Raising a lower bound one operator at a time: one C–C σ bond and two unpaired electrons of triplet meta-xylylene with the three bonds at C7 each 16° out of plane

Triplet meta-xylylene (C₈H₈, SMILES [CH2]c1cccc([CH2])c1, with its heavy atoms numbered from the left), with the three bonds at C7 each 16° out of plane. Bond lengths in Å: C6–C7 1.38. We keep 4 electrons in 4 localized ROHF/6-31G orbitals of the triplet, and freeze the other 52. Filled in the mean field: 1 = σ(C6–C7). Half filled: 2 = sp(C7), 3 = p(C1). Empty: 4 = σ*(C6–C7).

Let a_p and b_p remove an up and a down electron from orbital p, and E_pq = a_p†a_q + b_p†b_q. Then H = Σ h_pq E_pq + ½ Σ (pq|rs) (E_pq E_rs − δ_qr E_ps) is defined by these rounded integrals, with h_pq = h_qp and (pq|rs) = (qp|rs) = (rs|pq). Any others are set to zero. That can drop small repulsion integrals, apart from their mean field, which we add to h. With that and the rounding, this H is only a model of the active space. Energies are in millihartree.
h11 = −2145, h22 = −1324, h33 = −729, h44 = −940, h12 = −10, h14 = 48, h23 = −25, h24 = 30
(11|11) = 743, (11|22) = 437, (11|33) = 144, (11|44) = 671, (22|22) = 471, (22|33) = 134, (22|44) = 438, (33|33) = 423, (33|44) = 144, (44|44) = 659
(12|12) = 31, (14|14) = 149, (23|23) = 5, (24|24) = 25
(11|12) = −10, (11|14) = 6, (11|23) = 8, (11|24) = −21, (22|12) = 23, (22|14) = −78, (22|23) = 8, (22|24) = −3, (33|12) = −2, (33|14) = 14, (33|23) = 8, (33|24) = −4, (44|12) = −12, (44|14) = 7, (44|23) = 8, (44|24) = −13
(12|14) = −15, (12|24) = −21, (14|23) = −2, (14|24) = −13

E₀ is the lowest energy of this finite-basis H for N↑ = 3 up and N↓ = 1 down electrons. Write u_p = a_p†a_p and d_p = b_p†b_p for the occupations. ⟨H⟩ is linear in the moments, the expectation values of normal-ordered products, which make up the reduced density matrices (RDMs). As H is real, we can take the state to be real, so that a product and its adjoint have the same moment. Minimizing ⟨H⟩ over all values of the moments that meet a chosen set of necessary conditions is a semidefinite program, and gives a lower bound (the variational 2-RDM method, or bootstrap).

The N-representability conditions that we impose are:
- Sum rules: ⟨(N↑ − 3)X⟩ = ⟨(N↓ − 1)X⟩ = 0, where X is 1, a_p†a_q or b_p†b_q.
- Box bounds: a product of occupations has a moment between 0 and 1, and any other moment is within ±0.5.
- ⟨A†A⟩ ≥ 0 for each single operator A that is a product of one or two creators or annihilators.
- The square O†O has ⟨O†O⟩ ≥ 0 for every real combination O of the operators in a chosen basis, so that their moment matrix ⟨A†B⟩ is positive semidefinite. It has a block for each way of changing N↑ and N↓: a†a (with b†b and 1), a†b, b†a, aa, ba, bb, a†a†, a†b†, b†b†, a, b, a† and b†. Complete blocks give the P (pair), Q (hole pair) and G (particle–hole) conditions.

This H is small enough to diagonalize, so we do that first. To make a trial state, we take the main kets of the exact lowest state, and optimize and round their amplitudes. This trial state, which we don't normalize, gives an upper bound. In its kets, pq creates the singlet pair a_p†b_q† + a_q†b_p†, pp creates a_p†b_p†, and a lone p creates a_p†.
ψ = 1000|11 2 3⟩ − 64|44 2 3⟩ − 21|12 3 4⟩ + 10|14 2 3⟩ + 9|22 3 4⟩ − 8|44 1 3⟩ − 4|11 3 4⟩
Its energy is U ≈ −4350.444, and its correlation energy, counted from its first ket, is 10.4. The orbitals hold 1.99, 1.00, 1.00 and 0.01 electrons. By the gap we mean U minus the lower bound, and by a gain or loss a rise or fall of the lower bound. We also solve with complete blocks beforehand, and use that bound and E₀ to judge our progress and decide when to stop.

We start with the operators that act only within orbitals {1, 4} or {2, 3}:
Complete blocks: a, b, a†, b†
Block a†a: 1, u1, a1†a4, u2, a2†a3, a3†a2, u3, a4†a1, u4, d1, b1†b4, d2, b2†b3, b3†b2, d3, b4†b1, d4
Block a†b: a1†b1, a1†b4, a2†b2, a2†b3, a3†b2, a3†b3, a4†b1, a4†b4
Block b†a: b1†a1, b1†a4, b2†a2, b2†a3, b3†a2, b3†a3, b4†a1, b4†a4
Block aa: a4a1, a3a2
Block ba: b1a1, b4a1, b2a2, b3a2, b2a3, b3a3, b1a4, b4a4
Block bb: b4b1, b3b2
Block a†a†: a1†a4†, a2†a3†
Block a†b†: a1†b1†, a1†b4†, a2†b2†, a2†b3†, a3†b2†, a3†b3†, a4†b1†, a4†b4†
Block b†b†: b1†b4†, b2†b3†
The bound is then −4613.4.

At each step we look for single operators or small groups that would rule out the current minimizer, and shortlist them, mainly by cheap estimates that use ψ. We try each candidate by solving again, and keep the one that raises the bound most per operator. Those that we show or work through are picked afterwards: the winner, and a sample that favours large gains and violations. Choices are made before rounding, and ties or very near ties are broken arbitrarily. Gains, losses and computed bounds follow from the rounded gaps, so a very small gain or loss shows as zero. Moments, matrix entries, weights and other diagnostics are each rounded from unrounded values, so they can disagree in the last digits, or show as zero when small. Numbers are computed in floating point unless they are called proved. Proved bounds are rounded outwards, and the windows between them come from the printed numbers, as do percentages. By the minimizer we mean the optimal moments, taken near their analytic centre if they aren't unique.

The dual solution is a certificate: it writes ⟨H⟩ as the bound plus nonnegative terms, such as weighted squares. A term's slack is its value in ψ, so the slacks add up to the gap and show where the bound, or ψ, falls short. In a tight certificate, an operator's square can therefore have a large weight only if the operator nearly annihilates ψ. A certificate's split into squares isn't unique, so squares that we quote in different places can come from different splits. In tables, O combines the new operators, and perhaps some already in the basis, so that its square has a negative average at the minimizer.

Step 1. The gap is 263.0. We try 50 candidates, and show 6.
Terms with most slack, taking at most one from each block: 52(0.5 + ⟨d2a1†a2⟩) has 26; 50(0.5 + ⟨u2b1†b2⟩) has 25; 34(0.5 − ⟨u1b2†b4⟩) has 17.
The off-diagonal moments that lower the minimizer's energy most, relative to ψ, are ⟨u2b1†b2⟩ = −0.5 (0.00 in ψ; coefficient 46 in ⟨H⟩, counting every term with this moment), ⟨d2a1†a2⟩ = −0.5 (0.00 in ψ; coefficient 46 in ⟨H⟩) and ⟨u1b2†b4⟩ = 0.5 (0.00 in ψ; coefficient −42 in ⟨H⟩).
add | O | ⟨O†O⟩ | in ψ | gain
a2†a1 | a2†a1 + 0.7 d2 + 0.7 d3 | −1.4 | <0.01 | 77.4
b4†b2 | b4†b2 + 0.7 u2 − 0.7 d1 | −1.4 | <0.01 | 58.0
a1†b2 | a1†b2 + a4†b4 | −1.0 | <0.01 | 85.0
b2a1 | b2a1 + b2a2 | −1.0 | <0.01 | 85.3
a2†a4† | a1†a4† + a2†a4† | −1.0 | 0 | 3.0
a2†b1† | a2†b1† + a2†b2† | −1.1 | <0.01 | 86.0
We keep a2†b1†, which puts a pair into σ(C6–C7) and sp(C7). Since a2†b1† puts an electron into the nearly full σ(C6–C7), it nearly annihilates ψ, and its square averages to only 0.0005 there. The new certificate has a2†b1† in the square of a2†b1† + 0.11 a2†b2† − 0.06 a4†b1† − 0.05 a1†b4† + …, with weight 304, and its cross terms with a2†b1† supply −34 of the coefficient −42 of ⟨d1a2†a4⟩ in ⟨H⟩.

Step 2. The gap is 177.0. We try 48 candidates, and show 10.
Terms with most slack: 50(0.5 + ⟨d2a1†a2⟩) has 25; 32(0.5 − ⟨u1b2†b4⟩) has 16.
Off the diagonal, the energy is lowered most by ⟨d2a1†a2⟩ = −0.5 (0.00 in ψ; coefficient 46 in ⟨H⟩), ⟨u1b2†b4⟩ = 0.5 (0.00 in ψ; coefficient −42 in ⟨H⟩) and ⟨a1†b2†b1a4⟩ = 0.5 (0.00 in ψ; coefficient −30 in ⟨H⟩).
The minimizer has ⟨d3b2†b4⟩ = −0.5 (0.00 in ψ; coefficient −8 in ⟨H⟩), ⟨d2⟩ = 0.00, ⟨d4⟩ = 0.00, ⟨d2d3⟩ = 0, ⟨d3d4⟩ = 0 and ⟨b2†b4⟩ = 0. For O = b3†b2 − b3†b4,
⟨O†O⟩ = [⟨d2⟩ − ⟨d2d3⟩] + [⟨d4⟩ − ⟨d3d4⟩] − 2[⟨b2†b4⟩ − ⟨d3b2†b4⟩] = 0.00 + 0.00 − 1.00 = −1.00, against 0.01 in ψ.
Adding b3†b4 would constrain ⟨d3b2†b4⟩, whose box-bound term has slack 1. It gains 2.0. The new minimizer satisfies this square mainly by moving ⟨d3b2†b4⟩ from −0.5 to 0.00.
Other candidates:
add | O | ⟨O†O⟩ | in ψ | gain
b2†b4 | b2†b4 − 0.7 b1†b4 + 0.7 d3 | −1.4 | 0.01 | 56.3
b4†b2 | b4†b2 + 0.7 u2 − 0.7 d1 | −1.4 | <0.01 | 58.1
a1†b2 | a1†b2 + a4†b4 | −1.0 | <0.01 | 70.3
b1†a2 | b1†a2 + b4†a4 | −1.0 | <0.01 | 27.4
b2†a1 | b1†a4 + b4†a4 + 0.7 b2†a1 | −0.91 | 0.48 | 26.2
b4†a2 | b4†a4 + 0.4 b4†a2 | −0.24 | 0.16 | 7.9
b2a1 | b2a1 + b2a2 | −1.0 | <0.01 | 70.3
a1†a2† | a1†a2† − a1†a4† | −1.0 | 0 | 2.0
a1†b2† | a1†b2† + a2†b2† | −1.0 | <0.01 | 69.3
We keep a1†b2, which moves an electron from sp(C7) to σ(C6–C7) and flips its spin. Since a1†b2 puts an electron into the nearly full σ(C6–C7), it nearly annihilates ψ, and its square averages to only 0.0001 there. The new certificate has a1†b2 in the square of a1†b2 + 0.01 a1†b4 + …, with weight 1729, and its cross terms with a1†b2 supply −34 of the coefficient −42 of ⟨u1b2†b4⟩ in ⟨H⟩.

Step 3. The gap is 106.7. We try 47 candidates, and show 8.
Slack in each block or other part of the certificate, leaving out any that rounds to zero: box bounds 106, a†b† 1.
Off the diagonal, the energy is lowered most by ⟨a1†b2†b1a4⟩ = 0.5 (0.00 in ψ; coefficient −30 in ⟨H⟩), ⟨a1†b1†b4a2⟩ = 0.5 (0.00 in ψ; coefficient −30 in ⟨H⟩), ⟨u4b2†b4⟩ = 0.5 (0.00 in ψ; coefficient −26 in ⟨H⟩) and ⟨a1†b2†b4a4⟩ = 0.5 (0.00 in ψ; coefficient −26 in ⟨H⟩).
The minimizer has ⟨d1b2†b4⟩ = 0.5 (0.00 in ψ; coefficient −12 in ⟨H⟩), ⟨d2⟩ = 0.00, ⟨d4⟩ = 0.00, ⟨d1d2⟩ = 0, ⟨d1d4⟩ = 0 and ⟨b2†b4⟩ = 0.00. For O = b1†b2 + b1†b4,
⟨O†O⟩ = [⟨d2⟩ − ⟨d1d2⟩] + [⟨d4⟩ − ⟨d1d4⟩] + 2[⟨b2†b4⟩ − ⟨d1b2†b4⟩] = 0.00 + 0.00 − 1.00 = −1.00, against less than 0.01 in ψ.
Adding b1†b2 would constrain ⟨a1†b2†b1a4⟩, ⟨u4b1†b2⟩, ⟨d3b1†b2⟩, ⟨d4b1†b2⟩ and 2 more, whose box-bound terms have slack 15 + 9 + 2 + 2 + 2 = 30. It gains 30.0.
Other candidates:
add | O | ⟨O†O⟩ | in ψ | gain
a4†b2 | a4†b2 + a4†b4 | −1.0 | <0.01 | 47.0
b2†a4 | b1†a1 + b2†a4 | −1.0 | <0.01 | 46.1
b4a2 | b4a1 − b4a2 | −1.0 | <0.01 | 46.1
a1†a3† | a1†a3† − a2†a3† | −1.0 | 0 | 3.0
a2†b4† | a2†b4† − a4†b1† | −1.0 | <0.01 | 47.3
a4†b2† | a2†b2† − a4†b1† + 0.7 a4†b2† | −0.91 | 0.48 | 11.8
b2†b4† | b1†b4† + 0.4 b2†b4† | −0.24 | 0.16 | 2.8
We keep a2†b4†, which puts a pair into sp(C7) and σ*(C6–C7).

Step 4. The gap is 59.4. We try 45 candidates, and show 7.
Off the diagonal, the energy is lowered most by ⟨a1†b2†b1a4⟩ = 0.5 (0.00 in ψ; coefficient −30 in ⟨H⟩), ⟨u4b2†b4⟩ = 0.5 (0.00 in ψ; coefficient −26 in ⟨H⟩), ⟨a1†b2†b4a4⟩ = 0.5 (0.00 in ψ; coefficient −26 in ⟨H⟩) and ⟨u4b1†b2⟩ = 0.5 (0.00 in ψ; coefficient −24 in ⟨H⟩).
The minimizer has ⟨a1†b2†b1a4⟩ = 0.5 (0.00 in ψ; coefficient −30 in ⟨H⟩), ⟨d1⟩ = 0.99, ⟨d2⟩ = 0.00, ⟨u1d1⟩ = 0.99 and ⟨u4d2⟩ = 0.00. For O = a1†b1 + a4†b2,
⟨O†O⟩ = [⟨d1⟩ − ⟨u1d1⟩] + [⟨d2⟩ − ⟨u4d2⟩] − 2⟨a1†b2†b1a4⟩ = 0.00 + 0.00 − 1.00 = −1.00, against less than 0.01 in ψ.
Adding a4†b2 would constrain ⟨a1†b2†b1a4⟩, ⟨a1†b2†b4a4⟩, ⟨u4b1†b2⟩, ⟨u4b2†b4⟩ and ⟨d2a2†a4⟩, whose box-bound terms have slack 15 + 13 + 9 + 7 + 1 = 45. It gains 46.8.
Other candidates:
add | O | ⟨O†O⟩ | in ψ | gain
b1†b2 | b1†b2 − d3 | −1.0 | <0.01 | 29.9
b3†b4 | b3†b2 − b3†b4 | −1.0 | 0.01 | 2.0
b4†b2 | d3 + b4†b2 | −1.0 | <0.01 | 26.8
b2†a4 | b1†a1 + b2†a4 | −1.0 | <0.01 | 46.1
a4a2 | a4a1 + a4a2 | −1.0 | 0.01 | 2.9
b2a1 | b2a1 − b1a4 | −1.0 | <0.01 | 28.0
We keep a4†b2, which moves an electron from sp(C7) to σ*(C6–C7) and flips its spin.

Step 5. The gap is 12.60. We try 45 candidates, and show 12.
Slack by part: box bounds 10.0, a†b 0.7, ba 0.1, a†b† 0.8, b 0.6, a† 0.4.
(a) The minimizer has ⟨d1b2†b4⟩ = 0.5 (0.00 in ψ; coefficient −12 in ⟨H⟩), ⟨d1⟩ = 0.99, ⟨d2⟩ = 0.00, ⟨d4⟩ = 0.00, ⟨d1d2⟩ = 0, ⟨d1d4⟩ = 0 and ⟨b2†b4⟩ = 0.00. For O = b1†b2† − b1†b4†,
⟨O†O⟩ = [1 − ⟨d1⟩ − ⟨d2⟩ + ⟨d1d2⟩] + [1 − ⟨d1⟩ − ⟨d4⟩ + ⟨d1d4⟩] − 2[⟨d1b2†b4⟩ − ⟨b2†b4⟩] = 0.01 + 0.01 − 1.00 = −0.98, against less than 0.01 in ψ.
Adding b1†b2† would constrain ⟨d1b2†b4⟩, whose box-bound term has slack 1.0. It gains 1.98.
(b) The minimizer has ⟨d3b2†b4⟩ = −0.5 (0.00 in ψ; coefficient −8 in ⟨H⟩), ⟨d3⟩ = 0 and ⟨d2d4⟩ = 0. For O = b2†b4 + d3,
⟨O†O⟩ = [⟨d4⟩ − ⟨d2d4⟩] + ⟨d3⟩ + 2⟨d3b2†b4⟩ = 0.00 + 0.00 − 1.00 = −1.00, against less than 0.01 in ψ.
Adding b2†b4 would constrain ⟨d4b1†b2⟩, ⟨d1b2†b4⟩ and ⟨d3b2†b4⟩, whose box-bound terms have slack 1.5 + 1.0 + 1.0 = 3.5. It gains 5.08.
(c) The minimizer has ⟨d3b1†b2⟩ = 0.5 (0.00 in ψ; coefficient −4 in ⟨H⟩). For O = b1†b2 − d3,
⟨O†O⟩ = [⟨d2⟩ − ⟨d1d2⟩] + ⟨d3⟩ − 2⟨d3b1†b2⟩ = 0.00 + 0.00 − 1.00 = −1.00, against less than 0.01 in ψ.
Adding b1†b2 would constrain ⟨d3b1†b2⟩, ⟨d4b1†b2⟩ and ⟨d1b2†b4⟩, whose box-bound terms have slack 1.5 + 1.5 + 1.0 = 4.0. It gains 6.12.
Gains from other candidates: a1†a2 → 5.22; a2†a1 → 5.27; a2†a4 → 6.07; b1†b3 → 3.00; b3†b4 → 1.99; b4†b2 → 5.52; b4b2 → 3.00; a1†a2† → 1.80; a2†a4† → 2.99.
We keep b1†b2, which moves an electron from sp(C7) to σ(C6–C7).

Step 6. The gap is 6.48. We try 45 candidates, and show 8.
Terms with most slack: 6.0(0.5 − ⟨u3a1†a2⟩) has 3.0; 4.0(0.5 − ⟨u1a2†a4⟩) has 2.0.
Off the diagonal, the energy is lowered most by ⟨u1a2†a4⟩ = 0.5 (0.00 in ψ; coefficient −12 in ⟨H⟩), ⟨u3a1†a2⟩ = 0.5 (0.00 in ψ; coefficient −4 in ⟨H⟩), ⟨d4a2†a4⟩ = 0.07 (0.00 in ψ; coefficient −26 in ⟨H⟩) and ⟨d1a2†a4⟩ = 0.04 (0.00 in ψ; coefficient −42 in ⟨H⟩).
The minimizer has ⟨u3a2†a4⟩ = −0.41 (0.00 in ψ; coefficient −8 in ⟨H⟩), ⟨u2⟩ = 1.00, ⟨u3⟩ = 1, ⟨u4⟩ = 0.01, ⟨u2u3⟩ = 1.00, ⟨u3u4⟩ = 0.01 and ⟨a2†a4⟩ = 0.04. For O = a2†a3† − a3†a4†,
⟨O†O⟩ = [1 − ⟨u2⟩ − ⟨u3⟩ + ⟨u2u3⟩] + [1 − ⟨u3⟩ − ⟨u4⟩ + ⟨u3u4⟩] − 2[⟨a2†a4⟩ − ⟨u3a2†a4⟩] = 0.00 + 0.00 − 0.90 = −0.90, against 0 in ψ.
Adding a3†a4† gains 1.82.
Other candidates:
add | O | ⟨O†O⟩ | in ψ | gain
a1†a2 | a1†a2 + u4 | −1.0 | 0.01 | 5.16
a2†a1 | a2†a1 + u4 | −1.0 | 0.01 | 5.29
a2†a4 | a1†a4 − a2†a4 | −1.0 | 0.01 | 5.69
a2†b4 | a2†b4 + a4†b4 | −0.13 | <0.001 | 1.44
a4a3 | a4a3 − 0.4 a3a2 | −0.16 | 0.17 | 1.31
a1†a2† | a1†a2† − a1†a4† | −0.91 | 0 | 1.82
a1†a3† | a1†a3† − a2†a3† | −1.0 | 0 | 3.00
We keep a2†a4, which moves an electron from σ*(C6–C7) to sp(C7). The new certificate has a2†a4 in the square of a2†a4 + 0.15 u4 + 0.12 d1 − 0.23 + …, with weight 256.

If a square averages to −v at the minimizer, forcing it up to zero should raise the bound by about kv²/2, where k is its stiffness. A new operator often gains more than that, since it allows other squares too. One extra solve gives the stiffness of every square: 1/k = gᵀ(∇²Φ)⁻¹g, where g is the gradient of that average with respect to the independent moments, and Φ = −μ Σ log det is the interior-point solver's barrier, summed over the blocks and scalar inequalities, at the central path's point with μ = gap/200. These estimates can be a poor guide, so we leave them out at steps where box bounds account for much of the gap, and out of a step's table, or its set of worked examples, if that has an estimate far above the gap.

Step 7. The gap is 0.794. We try 39 candidates, and show 11.
Slack by part: a†a 0.33, a†b 0.15, ba 0.05, a†b† 0.13, b 0.04, a† 0.09.
(a) The minimizer has ⟨d3b2†b4⟩ = −0.0031 (0.0000 in ψ; coefficient −8 in ⟨H⟩), ⟨d2⟩ = 0.0014, ⟨d3⟩ = 0 and ⟨d2d4⟩ = 0. For O = d3 + 0.8 b4†b2,
⟨O†O⟩ = ⟨d3⟩ + 0.64[⟨d2⟩ − ⟨d2d4⟩] + 1.6⟨d3b2†b4⟩ = 0.0000 + 0.0009 − 0.0050 = −0.0041, against 0.00033 in ψ.
Adding b4†b2 would give the enlarged matrix the lowest eigenvalue −0.0048, whose eigenvector's square has stiffness 5000, which suggests a gain of 0.058. It gains 0.055. The new minimizer satisfies this square mainly by moving ⟨d3b2†b4⟩ from −0.0031 to 0.0000.
(b) The minimizer has ⟨a2†b1†b4a4⟩ = 0.036 (0.008 in ψ; coefficient −26 in ⟨H⟩). For A = a2†b4 and B = a4†b1,
⟨A†A⟩ = ⟨d4⟩ − ⟨u2d4⟩ = 0
⟨A†B⟩ = −⟨a2†b1†b4a4⟩ = −0.036, ⟨B†B⟩ = ⟨d1⟩ − ⟨u4d1⟩ = 0.99
So O = A + 0.04B has ⟨O†O⟩ = −0.0013, against 0.0010 in ψ.
Adding a2†b4 would give eigenvalue −0.0021 and stiffness 140, so we expect less than 0.001. It gains 0.697.
(c) The minimizer has ⟨u4a1†a2⟩ = 0.0024 (0.0004 in ψ; coefficient 2 in ⟨H⟩) and ⟨u4d2⟩ = 0.0014 (0.0005 in ψ). For A = a2†a1, B = d2 and C = u4,
⟨A†A⟩ = ⟨u1⟩ − ⟨u1u2⟩ = 0.00132
⟨A†B⟩ = ⟨d2a1†a2⟩ = −0.00038, ⟨B†B⟩ = ⟨d2⟩ = 0.0014
⟨A†C⟩ = ⟨u4a1†a2⟩ = 0.00237, ⟨B†C⟩ = ⟨u4d2⟩ = 0.00143, ⟨C†C⟩ = ⟨u4⟩ = 0.0057
So O = A + 0.7B − 0.6C has ⟨O†O⟩ = −0.00052, against 0.0014 in ψ.
Adding a2†a1 would give eigenvalue −0.00051 and stiffness 24, so we expect less than 0.001. It gains 0.189.
Gains from other candidates: a1†a2 → 0.536; a4†a2 → 0.614; b2†b4 → 0.064; b4†b3 → 0.055; a1†b3 → 0.001; b1a2 → 0.652; b2b1 → 0.055; a4†b2† → 0.573.
We keep a2†b4, which moves an electron from σ*(C6–C7) to sp(C7) and flips its spin. The new certificate has a2†b4 in the square of a2†b4 + 0.96 a1†b2 + 0.48 a2†b2 + 0.023 a4†b1 + …, with weight 543, and its cross terms with a2†b4 supply −25 of the coefficient −26 of ⟨a2†b1†b4a4⟩ in ⟨H⟩.

With 7 operators added, the bound is −4350.541 and the gap is 0.097. We stop here, because little is left to gain in this way.

To judge what completing one block would gain, we can add up kv²/2 over the negative eigenvectors that it would have at the last minimizer:
block | lowest eigenvalue | Σ kv²/2 | gain
a†a | −0.0047 | <0.001 | 0.090
a†b | −0.0021 | <0.001 | 0.090
b†a | −0.00043 | <0.001 | 0.042
aa | 0.0003 | 0 | 0.000
ba | −0.0021 | <0.001 | 0.090
bb | −0.0027 | 0.011 | 0.040
a†a† | −0.00040 | <0.001 | 0.001
a†b† | −0.0021 | <0.001 | 0.090
b†b† | 0.0005 | 0 | 0.000
Completing every block, which gives all of P, Q and G, would leave a gap of 0.007. Adding the T1 and T2 conditions as well, ⟨O†O + OO†⟩ ≥ 0 for every cubic O, would leave 0.007.

To see which of the first 6 choices still matter, we take each out of the final basis in turn:
operators | gain when added | loss if removed now
a2†b1† | 86.0 | 8.00
a1†b2 | 70.3 | 55.7
a2†b4† | 47.3 | 15.02
a4†b2 | 46.8 | 22.01
b1†b2 | 6.12 | 5.81
a2†a4 | 5.69 | 4.94

The sum-of-squares certificate for the conditions that we chose, rounded to rational numbers and verified in exact arithmetic, proves E₀ ≥ −4350.542. These are some of its main squares:
weight | operator | slack
2134 | a1†b4 + 0.16 a4†b4 − 0.07 a4†b1 − 0.03 a1†b1 + … | 0.0002
1363 | a1†b2 + 0.38 a2†b4 + 0.11 a4†b2 + … | 0.0001
866 | a2†b2 + 0.31 a2†b4 − 0.03 a4†b4 + 0.03 a4†b1 + … | 0.003
620 | b4a1 + 0.67 b2a2 + 0.42 b4a4 + 0.27 b1a4 + … | 0.015
605 | d4 + d2 + 0.91 d1 − 1.32 + … | 0.001
499 | u2 + 0.99 u1 + 0.93 u4 − 1.93 + … | 0.003
To see why a1†b4 and a4†b1 go together, note that a1†b4|44 2 3⟩ = −a4†b1|11 2 3⟩. These kets have amplitudes −64 and 1000 in ψ, so they cancel in a1†b4 − 0.064 a4†b1. Its square averages to 0 in ψ, against 0.0041 for a1†b4 alone.
Note that a2†b2|12 3 4⟩ = a4†b1|11 2 3⟩. These kets have amplitudes −21 and 1000 in ψ, so they cancel in a2†b2 + 0.021 a4†b1. Its square averages to 0 in ψ, against 0.00044 for a2†b2 alone.
Note that u2|11 2 3⟩ = |11 2 3⟩. So this ket of ψ is annihilated by u2 − 1. Its square averages to 0.001 in ψ, against 1.0 for u2 alone.

With the trial state, we have proved −4350.542 ≤ E₀ ≤ −4350.444, a window of 0.098, or 0.94% of ψ's correlation energy. Our earlier diagonalization gave E₀ ≈ −4350.451, so the lower bound is off by 0.091 and the upper by 0.007.